Bazley against Temple for (τ⁻, p̄, ⁹Be)

With rounded mass ratios and Coulomb forces alone, (τ⁻, p̄, ⁹Be) has masses 15/8, 1 and 9 and charges −1, −1 and 4. In the 3D continuum (ħ = 1),
H = 4p₁²/15 + p₂²/2 + p₃²/18 + 1/r₁₂ − 4/r₁₃ − 4/r₂₃.
E is the bottom of the spectrum at zero total momentum.

Final and intermediate bounds are rounded outwards (lower ones down, upper ones up), with the masses around a fixed centre rounded up. Gaps come from the printed bounds.

1. Bazley's projection. Since p₃² = (p₁ + p₂)² = 0.4p₁² − 2p₂²/3 + (5/3)(0.6p₁ + p₂)², the kinetic energy is at least that of masses 1.74 and 1.08 around a fixed centre. Without 1/r₁₂ the ground state is exp(−6.96r₁₃ − 4.32r₂₃), at −13.92 − 8.64 = −22.56, and the next level is 6.48 higher. That alone gives E ≥ −22.56. The bare ground state has ⟨r₁₂⟩ = 3/13.92 + 3/8.64 − (3·6.96² + 7·6.96·4.32 + 3·4.32²)/(2·11.28³) ≤ 0.4193, so by Cauchy–Schwarz 1/r₁₂ is at least 1/0.4193 times its projector. That lifts this one state and leaves the next level where it is.
E ≥ −22.56 + min(1/0.4193, 6.48) ≥ −20.176. It also shows that H's second level is at least −16.08.

2. Unscreened exponents. For ψ = exp(−6.21r₁₃ − 3.6r₂₃),
Hψ/ψ = −19.62621 + 0.002/r₁₃ + 1/r₁₂ − 2.484·cos θ, with θ the angle at 3.
1/r₁₃ has mean and standard deviation 6.21, and 1/r₂₃ has 3.6; cos θ has mean 0 and variance 1/3. These are independent. Particle 2's cloud has the potential 1/r − (3.6 + 1/r)e^(−7.2r), and ⟨1/r₁₂²⟩ = ∫k dk/((1 + k²/154.2564)(1 + k²/51.84))².
⟨1/r₁₂⟩ = 6.21·3.6·(6.21² + 3·6.21·3.6 + 3.6²)/9.81³ ≈ 2.808296
⟨1/r₁₂²⟩ = 2·22.356²·51.5241/25.6041² − 8·22.356⁴·ln(6.21/3.6)/25.6041³ ≈ 13.65092, so Var(1/r₁₂) ≈ 5.7644
⟨1/(r₁₂r₁₃)⟩ = 6.21²·3.6·13.41/9.81² ≈ 19.34534, so their covariance is about 1.9058
⟨1/(r₁₂r₂₃)⟩ = 3.6²·6.21·16.02/9.81² ≈ 13.39742, so their covariance is about 3.2876
⟨cos θ/r₁₂⟩ = 22.356²/9.81³ ≈ 0.52940
H's mean is −19.62621 + 0.002·6.21 + 2.808296, between −16.806 and −16.805, so E ≤ −16.805. Its variance, about (0.002·6.21)² + 2.484²/3 + 5.7644 + 0.004·1.9058 − 4.968·0.52940, is at most 5.199.
Temple's inequality, mean − variance/(second level − mean), gives E ≥ −16.806 − 5.199/(16.805 − 16.08) ≥ −23.978.

3. Screened exponents. For ψ = exp(−6r₁₃ − 3r₂₃),
Hψ/ψ = −16.6 − 2/(15r₁₃) − 2/(3r₂₃) + 1/r₁₂ − 2·cos θ.
1/r₁₃ has mean and standard deviation 6, and 1/r₂₃ has 3.
⟨1/r₁₂⟩ = 6·3·(6² + 3·6·3 + 3²)/9³ ≈ 2.444444
⟨1/r₁₂²⟩ = 2·18²·45/27² − 8·18⁴·ln(6/3)/27³ ≈ 10.42572, so Var(1/r₁₂) ≈ 4.4504
⟨1/(r₁₂r₁₃)⟩ = 6²·3·12/9² = 16, so their covariance is about 1.3333
⟨1/(r₁₂r₂₃)⟩ = 3²·6·15/9² = 10, so their covariance is about 2.6667
⟨cos θ/r₁₂⟩ = 18²/9³ ≈ 0.44444
H's mean is −16.6 − (2/15)·6 − (2/3)·3 + 2.444444, between −16.956 and −16.955, so E ≤ −16.955. Its variance, about ((2/15)·6)² + ((2/3)·3)² + 2²/3 + 4.4504 − (4/15)·1.3333 − (4/3)·2.6667 − 4·0.44444, is at most 4.735.
Temple's inequality gives E ≥ −16.956 − 4.735/(16.955 − 16.08) ≥ −22.368.

4. Retuned exponents, aimed at Temple's bound. For ψ = exp(−6.12r₁₃ − 3.25r₂₃),
Hψ/ψ = −8071513/450000 − 0.056/r₁₃ − 7/(18r₂₃) + 1/r₁₂ − 2.21·cos θ.
1/r₁₃ has mean and standard deviation 6.12, and 1/r₂₃ has 3.25.
⟨1/r₁₂⟩ = 6.12·3.25·(6.12² + 3·6.12·3.25 + 3.25²)/9.37³ ≈ 2.60363
⟨1/r₁₂²⟩ = 2·19.89²·48.0169/26.8919² − 8·19.89⁴·ln(6.12/3.25)/26.8919³ ≈ 11.7874, so Var(1/r₁₂) ≈ 5.0085
⟨1/(r₁₂r₁₃)⟩ = 6.12²·3.25·12.62/9.37² ≈ 17.4971, so their covariance is about 1.5629
⟨1/(r₁₂r₂₃)⟩ = 3.25²·6.12·15.49/9.37² ≈ 11.4049, so their covariance is about 2.9431
⟨cos θ/r₁₂⟩ = 19.89²/9.37³ ≈ 0.48090
H's mean is −8071513/450000 − 0.056·6.12 − (7/18)·3.25 + 2.60363, between −16.940 and −16.939, so E ≤ −16.939. Its variance, about (0.056·6.12)² + ((7/18)·3.25)² + 2.21²/3 + 5.0085 − 0.112·1.5629 − (7/9)·2.9431 − 4.42·0.48090, is at most 3.762.
Temple's inequality gives E ≥ −16.940 − 3.762/(16.939 − 16.08) ≥ −21.320.

Result: −20.176 ≤ E ≤ −16.955. Relative to the trial state's total binding, 16.955, the gaps are 33.1% (no repulsion), 19.0% (Bazley), 41.4% (Temple, unscreened exponents), 31.9% (Temple, screened exponents) and 25.7% (Temple, retuned exponents). A large basis gives −17.003 (uncertified), 3.173 above the lower bound and 0.048 below the upper. By Eckart's inequality, the ground state's weight in exp(−6r₁₃ − 3r₂₃) is at least (16.955 − 16.08)/(20.176 − 16.08) ≥ 0.21.